Moment hierarchy for the spin-1/2 XY model on the bilayer Union Jack lattice, J = (1, 1, 1, 1)

Spins 1/2 with Pauli matrices X, Y, Z sit on the infinite bilayer Union Jack lattice. Its 2D cell has four sites (A1, A2, B1, B2), and A1(1,0) is A1 shifted by (1,0) cells. Each cell's 14 bonds form four symmetry classes:
class 1, J₁ = 1: A1–A1(1,0), A1–A1(0,1), A2–A2(1,0), A2–A2(0,1) (in a layer, making separate nets)
class 2, J₂ = 1: A1–B1, A1–B1(−1,0), A1–B1(0,−1), A1–B1(−1,−1), A2–B2, A2–B2(−1,0), A2–B2(0,−1), A2–B2(−1,−1) (in a layer, making separate nets)
class 3, J₃ = 1: A1–A2 (rungs, making dimers)
class 4, J₄ = 1: B1–B2 (rungs, making dimers)
H = Σ J (XᵢXⱼ + YᵢYⱼ) counts each bond once. Bound the ground-state energy per site, e.

Bounds and proved ranges are rounded outwards (lower ends down, upper ends up). Gaps and percentages come from the printed numbers.

Let t₁, t₂, t₃, t₄ be the means of ⟨XX + YY⟩ over each class. Then e = t₁ + 2t₂ + 0.25 t₃ + 0.25 t₄. Averaged over spin rotations about z, a bond has ⟨XX⟩ = ⟨YY⟩ = t/2. Squares give a first bound. Products are symmetrized, so that anticommuting strings cancel, and a string outside H is bounded by ±1.
Call A1 site 0 and A1(1,0), A1(−1,0), A1(0,1), A1(0,−1), B1, B1(−1,0), B1(0,−1), B1(−1,−1), A2 sites 1 to 9, with T₁ = X₀X₁+X₀X₂+X₀X₃+X₀X₄+Y₀Y₁+Y₀Y₂+Y₀Y₃+Y₀Y₄, T₂ = X₀X₅+X₀X₆+X₀X₇+X₀X₈+Y₀Y₅+Y₀Y₆+Y₀Y₇+Y₀Y₈ and T₃ = X₀X₉+Y₀Y₉. For V = 5 + 0.5 T₁ + 0.1 T₂ + T₃,
  0 ≤ V² = 25 + 5T₁ + T₂ + 10T₃ + 0.25 T₁² + 0.1 T₁T₂ + T₁T₃ + 0.01 T₂² + 0.2 T₂T₃ + T₃².
On average T₁ = 4t₁, T₂ = 4t₂, T₃ = t₃, T₁² ≤ 40, T₁T₂ ≤ 16 + 8t₂, T₁T₃ ≤ 8, T₂² ≤ 40, T₂T₃ ≤ 8 and T₃² ≤ 4, so 20t₁ + 4.8 t₂ + 10t₃ ≥ −50.6.
Call B1 site 0 and A1, A1(1,0), A1(0,1), A1(1,1), B2 sites 1 to 5, with T₁ = X₀X₁+X₀X₂+X₀X₃+X₀X₄+Y₀Y₁+Y₀Y₂+Y₀Y₃+Y₀Y₄ and T₂ = X₀X₅+Y₀Y₅. For V = 4.3 + T₁ + 0.4 T₂,
  0 ≤ V² = 18.49 + 8.6 T₁ + 3.44 T₂ + T₁² + 0.8 T₁T₂ + 0.16 T₂².
On average T₁ = 4t₂, T₂ = t₄, T₁² ≤ 24 + 8t₁, T₁T₂ ≤ 8 and T₂² ≤ 4, so 8t₁ + 34.4 t₂ + 3.44 t₄ ≥ −49.53.
Multiplying by 0.025 and 0.05465 and adding gives e ≥ −3.97182 + R, with the remainder R = 0.0628 t₁ + 0.00004 t₂ + 0.06201 t₄ (rounded away from zero). Since t₁ ≥ −2, t₂ ≥ −2 and t₄ ≥ −2, R ≥ −0.2497. So e ≥ −4.2216.

Any state bounds e from above. These repeat a unit along the given cell vectors, perhaps with commuting or disjoint gates on top, so that interval arithmetic can evaluate them on the infinite lattice.
optimized unit | repeated by | e ≤
eight unentangled spins | (1,1) (1,−1) | −2 + 10⁻⁶
eight spins with 28 commuting gates exp(−iθSᶻSᶻ), one a bond, in local axes | (1,1) (1,−1) | −2.1008
one 16-site cluster | (2,−2) (1,1) | −2.0888
one 16-site cluster joined by four 4-site gates | (2,−2) (1,1) | −2.1194

The matrix ⟨P†Q⟩ over any list of operators is positive semidefinite in every state. A ground state averaged over symmetries keeps its energy, so entries can be equated under translations and 16 point operations, and many vanish or coincide by spin symmetries and time reversal. Optimizing over the remaining entries, or moments, is a semidefinite program, whose dual certificate is verified in interval arithmetic. Lists are centred on A1 and B1, with 1 included, and reach is the sum of an operator's sites' distances from the centre, in bonds. For example, with A1, A1(1,0), B1, A2 as sites 0 to 3, the matrix's real part includes
P \ Q | X₀ | X₁ | X₂ | iZ₀Y₂ | iZ₀Y₃
X₀ | 1 | (1/2)t₁ | (1/2)t₂ | (1/2)t₂ | (1/2)t₃
X₁ | (1/2)t₁ | 1 | (1/2)t₂ | 0 | 0
X₂ | (1/2)t₂ | (1/2)t₂ | 1 | −⟨Z₀Z₂⟩ | 0
iZ₀Y₂ | (1/2)t₂ | 0 | −⟨Z₀Z₂⟩ | 1 | ⟨Y₂Y₃⟩
iZ₀Y₃ | (1/2)t₃ | 0 | 0 | ⟨Y₂Y₃⟩ | 1

rung | operators added (how many at each centre) | moments | e ≥ | relative gap to −2.1194 | uncertified t₁, t₂, t₃, t₄ | seconds
1 | X, Y, Z to reach 1 (30+18); H's own bond strings to reach 1 (18+10) | 22 | −3.0495 | 44% | −0.78, −0.78, −1.41, −1.41 | <0.1
2 | X, Y, Z to reach 3 (222+198); H's own bond strings to reach 4 (162+122) | 470 | −2.7101 | 28% | −0.79, −0.60, −1.37, −1.55 | 0.6
3 | other Pauli strings on bonds to reach 3 (399+259) | 1382 | −2.3298 | 9.9% | −0.55, −0.56, −1.20, −1.44 | 3
4 | X, Y, Z to reach 5 (606+582); H's own bond strings to reach 6 (402+362); other Pauli strings on bonds to reach 4 (567+427) | 2720 | −2.3200 | 9.5% | −0.55, −0.56, −1.19, −1.43 | 37

Starting from rung 3's −2.3298, each group of operators is either dropped or extended by one shell, and the extensions' gains were used to choose rung 4:
operators | e ≥ if dropped | next reach (how many) | moments | e ≥ if extended
X, Y, Z | −2.5655 | 4 (390+366) | 1480 | −2.3233
H's own bond strings | −2.3702 | 5 (322+266) | 1867 | −2.3298
other Pauli strings on bonds | −2.7101 | 4 (567+427) | 1776 | −2.3290
Dropping other Pauli strings on bonds costs most, 0.3803 or 181% of that rung's gap. Of the extensions that were run, that of X, Y, Z gains most, 0.0065 or 3.1% of that rung's gap.

Rung 4 raises the −4.2216 worked out above to −2.3200, with a separate certificate that isn't printed. So −2.3200 ≤ e ≤ −2.1194, which is 0.1194 to 0.3200 below the unentangled state's −2. Minimizing and maximizing a mean under rung 3 and e ≤ −2.1194 bounds it too.
symmetry-averaged mean | rung 4, uncertified | best trial state | proved range
t₁ | −0.545 | −0.474 | −1.071 to 0.381
t₂ | −0.560 | −0.523 | −0.971 to −0.156
t₃ | −1.192 | −1.120 | not run
t₄ | −1.427 | −1.275 | −1.919 to −0.387
XX on A1–B2 (2 steps) | 0.245 | not run | −0.048 to 0.469
XX on A1–A2(1,0) (2 steps) | 0.249 | not run | −0.354 to 0.630
XX on A1–A2(1,1) (3 steps) | −0.431 | not run | −0.701 to 0.103
XX on A1–B2(1,0) (3 steps) | 0.166 | not run | not run
XX on A1–B2(1,1) (4 steps) | 0.174 | not run | not run

At other values of J₂, rung 3 and a state with commuting gates, its repeating unit and angles chosen afresh for each row, give these bounds, beside the rung's uncertified means:
J₂ | e ≥ | e ≤ | relative gap | t₁ | t₂ | t₃ | t₄ | XX on A1–B2
0.25 | −1.9063 | −1.8274 | 4.3% | −1.10 | −0.07 | −1.12 | −1.98 | 0.03
0.5 | −1.9637 | −1.8344 | 7.0% | −1.04 | −0.17 | −1.12 | −1.89 | 0.08
0.75 | −2.1002 | −1.8978 | 11% | −0.85 | −0.37 | −1.15 | −1.63 | 0.16
1.25 | −2.6653 | −2.4081 | 11% | −0.12 | −0.78 | −1.20 | −1.20 | 0.33
1.5 | −3.0958 | −2.8235 | 9.6% | 0.23 | −0.92 | −1.13 | −1.05 | 0.38
2 | −4.0887 | −3.8739 | 5.5% | 0.61 | −1.05 | −1.05 | −0.96 | 0.44